Counting the levels of a cored logarithmic potential

In the continuum in three dimensions, H = −∇² + V(r) (ħ = 1, mass ½), with V(r) = 10 ln(1 + r²). For E = 34, 30 and 22, limit the number N(ℓ) of levels below E with angular momentum ℓ, and the total Σ(2ℓ + 1)N(ℓ).

Limits and their constants are rounded outwards to the digits shown (lower ones down, upper ones up), before being turned into whole counts. The tables' limits and the percentages come from the printed numbers.

In t = ln r, N(ℓ) counts the levels of −d²/dt² − q below −λ², where λ = ℓ + ½ and q = r²(E − V). At E = 34, q = 34r² − 10r² ln(1 + r²), which peaks at r ≈ 3.3 and vanishes at 5.38. As q ≤ 100.67 ≤ 10.5², only ℓ ≤ 9 can count (Hardy). Each nodal interval needs its own share of ∫q₊^p dt, where q₊ = max(q, 0) (Bargmann for p = 1, otherwise Glaser–Martin–Grosse–Thirring):
∫q₊ dt ≈ 127.8205, times 1/2, gives N ≤ 63.92/λ
∫q₊² dt ≈ 8858.2, times 3/16, gives N ≤ 1661/λ³
∫q₊⁴ dt ≈ 6.2648×10⁷, times 945/8192, gives N ≤ 7227000/λ⁷
∫√q₊ dt ≈ 19.067, times 2/π, gives N ≤ 12.14, as V is monotonic (Calogero–Cohn)
Solvable wells in t, with y ∝ r^b, give both limits. Morse's c + A(2y − y²) has ⌈(√A − √(λ² − c))/|b| − ½⌉ levels. Pöschl and Teller's c + Ay/(1 + y)² has ⌈(√(A + b²/4) − 2√(λ² − c))/b − ½⌉ levels. A negative count means none. Interval arithmetic proves:
(a) Aimed at ℓ = 0, y = (r/3.3)^(3/2) allows q ≥ −3.89 + 100(2y − y²), so N ≥ ⌈37/6 − 2√(λ² + 3.89)/3⌉.
(b) Aimed at ℓ = 6, y = (r/3)⁴ allows q ≤ 32.41 + 320y/(1 + y)², so N ≤ ⌈4.000 − √(λ² − 32.41)/2⌉ for λ² > 32.41.
(c) Aimed at ℓ = 0, y = (r/2.4)^(5/2) allows q ≤ 0.24 + 560y/(1 + y)², so N ≤ ⌈8.979 − 4√(λ² − 0.24)/5⌉.
The table has the three integral limits that depend on λ, which are to be rounded down, and the lettered ones, which are to be rounded up. Then come the range that all the limits prove, Calogero and Cohn's included, and the true N from a validated node count.
ℓ | p=1 | p=2 | p=4 | (a) | (b) | (c) | proved | N
0 | 127.9 | 13300 | 926000000 | 4.81 | none | 8.90 | 5–9 | 6
1 | 42.7 | 493 | 423000 | 4.51 | none | 7.85 | 5–8 | 5
2 | 25.6 | 107 | 11900 | 4.04 | none | 7.02 | 5–8 | 5
3 | 18.3 | 38.8 | 1130 | 3.48 | none | 6.21 | 4–7 | 4
4 | 14.3 | 18.3 | 194 | 2.89 | none | 5.41 | 3–6 | 4
5 | 11.7 | 9.99 | 47.5 | 2.27 | none | 4.60 | 3–5 | 3
6 | 9.84 | 6.05 | 14.8 | 1.63 | 2.44 | 3.80 | 2–3 | 2
7 | 8.53 | 3.94 | 5.42 | 0.99 | 1.56 | 2.992 | 1–2 | 2
8 | 7.52 | 2.71 | 2.26 | 0.34 | 0.85 | 2.20 | 1 | 1
9 | 6.73 | 1.94 | 1.04 | −0.31 | 0.20 | 1.39 | 0–1 | 0
The total, 216, is bracketed by 5 + 15 + 25 + 28 + 27 + 33 + 26 + 15 + 17 = 191 and 9 + 24 + 40 + 49 + 54 + 55 + 39 + 30 + 17 + 19 = 336. For ℓ ≤ 9, Bargmann alone allows 1221, and all the integrals 575. Numerically, as λ rises from ½, N drops at λ ≈ 1.11, 2.93, 4.63, 6.24, 7.79 and 9.29. These have Σλ ≈ 31.99 and Σλ³ ≈ 1643, which are 50% and 99% of their Lieb–Thirring limits, 63.92 and 1661.

At E = 30, q = 10r²(3 − ln(1 + r²)), which peaks at r ≈ 2.7 and vanishes at 4.37. As q ≤ 64.52 ≤ 8.5², only ℓ ≤ 7 can count. The integrals are about 80.428, 3571.8, 1.0383×10⁷ and 15.015, so N ≤ 40.22/λ, 669.8/λ³, 1198000/λ⁷ and 9.56.
(a) Aimed at ℓ = 0, y = (r/2.7)^(3/2) allows q ≥ −3.05 + 64(2y − y²), so N ≥ ⌈29/6 − 2√(λ² + 3.05)/3⌉.
(b) Aimed at ℓ = 5, y = (r/2.5)⁴ allows q ≤ 22.27 + 188y/(1 + y)², so N ≤ ⌈2.965 − √(λ² − 22.27)/2⌉ for λ² > 22.27.
(c) Aimed at ℓ = 0, y = (r/2)^(5/2) allows q ≤ 0.16 + 336y/(1 + y)², so N ≤ ⌈6.850 − 4√(λ² − 0.16)/5⌉.
ℓ | p=1 | p=2 | p=4 | (a) | (b) | (c) | proved | N
0 | 80.5 | 5360 | 154000000 | 3.62 | none | 6.61 | 4–7 | 5
1 | 26.9 | 199 | 70200 | 3.29 | none | 5.70 | 4–6 | 4
2 | 16.1 | 42.9 | 1970 | 2.80 | none | 4.88 | 3–5 | 3
3 | 11.5 | 15.7 | 187 | 2.22 | none | 4.07 | 3–5 | 3
4 | 8.94 | 7.36 | 32.1 | 1.61 | none | 3.27 | 2–4 | 2
5 | 7.32 | 4.03 | 7.87 | 0.98 | 1.56 | 2.47 | 1–2 | 2
6 | 6.19 | 2.44 | 2.45 | 0.34 | 0.74 | 1.66 | 1 | 1
7 | 5.37 | 1.59 | 0.90 | −0.31 | 0.06 | 0.86 | 0 | 0
The total, 106, is bracketed by 4 + 12 + 15 + 21 + 18 + 11 + 13 = 94 and 7 + 18 + 25 + 35 + 36 + 22 + 13 = 156.

At E = 22, q = 22r² − 10r² ln(1 + r²), which peaks at r ≈ 1.8 and vanishes at 2.83. As q ≤ 24.48 ≤ 5.5², only ℓ ≤ 4 can count. The integrals are about 29.125, 489.13, 204530 and 8.8924, so N ≤ 14.57/λ, 91.72/λ³, 23600/λ⁷ and 5.67.
(a) Aimed at ℓ = 0, y = (r/1.8)^(3/2) allows q ≥ −1.58 + 24(2y − y²), so N ≥ ⌈2.765 − 2√(λ² + 1.58)/3⌉.
(b) Aimed at ℓ = 3, y = (r/1.6)⁴ allows q ≤ 6.08 + 88y/(1 + y)², so N ≤ ⌈1.898 − √(λ² − 6.08)/2⌉ for λ² > 6.08.
(c) Aimed at ℓ = 0, y = (r/1.5)^(5/2) allows q ≤ 0.18 + 108y/(1 + y)², so N ≤ ⌈3.687 − 4√(λ² − 0.18)/5⌉.
ℓ | p=1 | p=2 | p=4 | (a) | (b) | (c) | proved | N
0 | 29.2 | 734 | 3030000 | 1.86 | none | 3.48 | 2–4 | 3
1 | 9.72 | 27.2 | 1390 | 1.46 | none | 2.54 | 2–3 | 2
2 | 5.83 | 5.88 | 38.7 | 0.89 | 1.70 | 1.72 | 1–2 | 1
3 | 4.17 | 2.14 | 3.67 | 0.28 | 0.66 | 0.91 | 1 | 1
4 | 3.24 | 1.01 | 0.64 | −0.35 | 0.02 | 0.11 | 0 | 0
The total, 21, is bracketed by 2 + 6 + 5 + 7 = 20 and 4 + 9 + 10 + 7 = 30.